Making a bootstrap see the offset charge of a loop of three Josephson junctions

Superconducting islands 1 and 2 and the ground, 0, are joined by the junctions 1–0, 1–2 (area 0.5, flux phase π) and 2–0 (area 0.75). A junction of the default area, 1, has capacitance C and Josephson energy 3, in units of e²/2C. H = 4(n − g)ᵀc⁻¹(n − g) + V, where c is the capacitance matrix in units of C, nⱼ = −i ∂/∂φⱼ counts Cooper pairs, with no cut-off, the offset charges are g = (0.5, 0), and
  V = −3 cos φ₁ − 2.25 cos φ₂ + 1.5 cos(φ₁ − φ₂).
Bound the ground energy E₀.

Bounds, including those on the charging energy, ε and the shift, are rounded outwards (lower ones down, upper ones up). Gaps and percentages come from the printed numbers.

Here c = [1.5, −0.5; −0.5, 1.25], so the charging energy at g = 0 is (40n₁² + 32n₁n₂ + 48n₂²)/13. With the offsets it is (40n₁² + 32n₁n₂ + 48n₂² − 40n₁ − 16n₂ + 10)/13. With uⱼ = exp(iφⱼ), n − g has the same commutators as n, so squares alone can't prove more than the ground energy at g = 0. But charges are integers, which makes each of these products P nonnegative:
  n₁(n₁ − 1), n₂(n₂ − 1), (n₁ + n₂)(n₁ + n₂ − 1), (n₁ − n₂)(n₁ − n₂ − 1)

Subtracting
  1.5n₁(n₁ − 1)
leaves the charging energy (41n₁² + 64n₁n₂ + 96n₂² − 41n₁ − 32n₂ + 20)/26, which is at least 0.375 for all real n. Its offset can only raise the energy, so E₀ ≥ 0.375 + min ε, where ε is the local energy of any exp F under (41n₁² + 64n₁n₂ + 96n₂²)/26 + V. Take
  F = 0.75 cos φ₁ + 0.37 cos φ₂ − 0.22 cos(φ₁ − φ₂)
  ∂₁F = −0.75 sin φ₁ + 0.22 sin(φ₁ − φ₂)
  ∂₂F = −0.37 sin φ₂ − 0.22 sin(φ₁ − φ₂)
  ε = (−397381 − 840808 cos φ₁ − 429900 cos φ₂ + 230625 cos 2φ₁ + 177600 cos(φ₁ + φ₂) + 281200 cos(φ₁ − φ₂) + 131424 cos 2φ₂ − 29700 cos(2φ₁ − φ₂) − 104192 cos(φ₁ − 2φ₂) + 35332 cos(2φ₁ − 2φ₂))/520000
A sum of squares proves ε ≥ −2.12, so E₀ ≥ −1.745. With more harmonics,
  F = 0.97 cos φ₁ + 0.43 cos φ₂ − 0.04 cos 2φ₁ − 0.03 cos(φ₁ + φ₂) − 0.24 cos(φ₁ − φ₂) − 0.01 cos 2φ₂
  ε = (−610138 − 535848 cos φ₁ − 243498 cos φ₂ + 246649 cos 2φ₁ + 136744 cos(φ₁ + φ₂) + 157616 cos(φ₁ − φ₂) + 108624 cos 2φ₂ − 63632 cos 3φ₁ − 64502 cos(2φ₁ + φ₂) − 19888 cos(2φ₁ − φ₂) − 45440 cos(φ₁ + 2φ₂) − 119680 cos(φ₁ − 2φ₂) − 16512 cos 3φ₂ + 2624 cos 4φ₁ + 3504 cos(3φ₁ + φ₂) + 3456 cos(3φ₁ − φ₂) + 2833 cos(2φ₁ + 2φ₂) + 41024 cos(2φ₁ − 2φ₂) + 1536 cos(φ₁ + 3φ₂) + 6144 cos(φ₁ − 3φ₂) + 384 cos 4φ₂)/520000
Now ε ≥ −1.95, so E₀ ≥ −1.575. On the charge states (0, −1), (0, 0), (1, 0), (1, 1), (2, 0),
  H = [74/13, −1.125, 0, 0, 0; −1.125, 10/13, −1.5, 0, 0; 0, −1.5, 10/13, −1.125, −1.5; 0, 0, −1.125, 74/13, 0.75; 0, 0, −1.5, 0.75, 90/13],
and the vector (0.15, 0.92, 1, 0.15, 0.17) gives E₀ ≤ −1.04.

Level L imposes ⟨O†O⟩ ≥ 0 on products of up to L of V's exponentials, or up to L − 1 and one charge, and ⟨O†PO⟩ ≥ 0 on products of up to L − 1. The duals are checked exactly. The gap is the distance to the best upper bound, relative to the shift E₀(g) − E₀(0) ≈ 0.161.

L | free moments | lower bound without P | with P | gap | seconds
1 | 20 | −1.85 | −1.76 | 3.1 | 0.02
2 | 98 | −1.4536 | −1.2845 | 0.11 | 0.3
3 | 248 | −1.4302 | −1.26777 | 0.0040 | 7

A trial state with all |nⱼ| ≤ 15 gives E₀ ≤ −1.26713. At g = 0, the last bound without P and a similar trial state put E₀(0) in [−1.4302, −1.42814], so the shift lies in [0.16037, 0.16307]. At level 2 the heaviest term with P is about 1.1 O†PO, with P = n₁(n₁ − 1) and O ≈ 1 − 0.2u₁ + 0.1u₂ + 0.1u₂⁻¹ − 0.2u₁⁻¹ + 0.1u₁u₂⁻¹ + 0.1u₁⁻¹u₂, rounded to tenths and without any smaller terms.

kept at level 2 (selected cases) | lower bound | part of the full gain
no P | −1.4536 | 0%
only ⟨P⟩ ≥ 0 | −1.4215 | 19.0%
only single islands' P | −1.2945 | 94.1%
only P = n₁(n₁ − 1) | −1.2945 | 94.1%
only P = n₂(n₂ − 1) | −1.4536 | 0%
only P = (n₁ + n₂)(n₁ + n₂ − 1) | −1.3411 | 66.5%
everything | −1.2845 | 100%

The last optimum without P has ⟨n⟩ = g, and its least ⟨P⟩ is ⟨n₁(n₁ − 1)⟩ = −0.071, which no integer charge allows.

As the first offset varies:

g₁ | E₀, from level 2 and a trial state
0 | [−1.454, −1.428]
0.1 | [−1.447, −1.414]
0.2 | [−1.413, −1.378]
0.3 | [−1.358, −1.329]
0.4 | [−1.306, −1.285]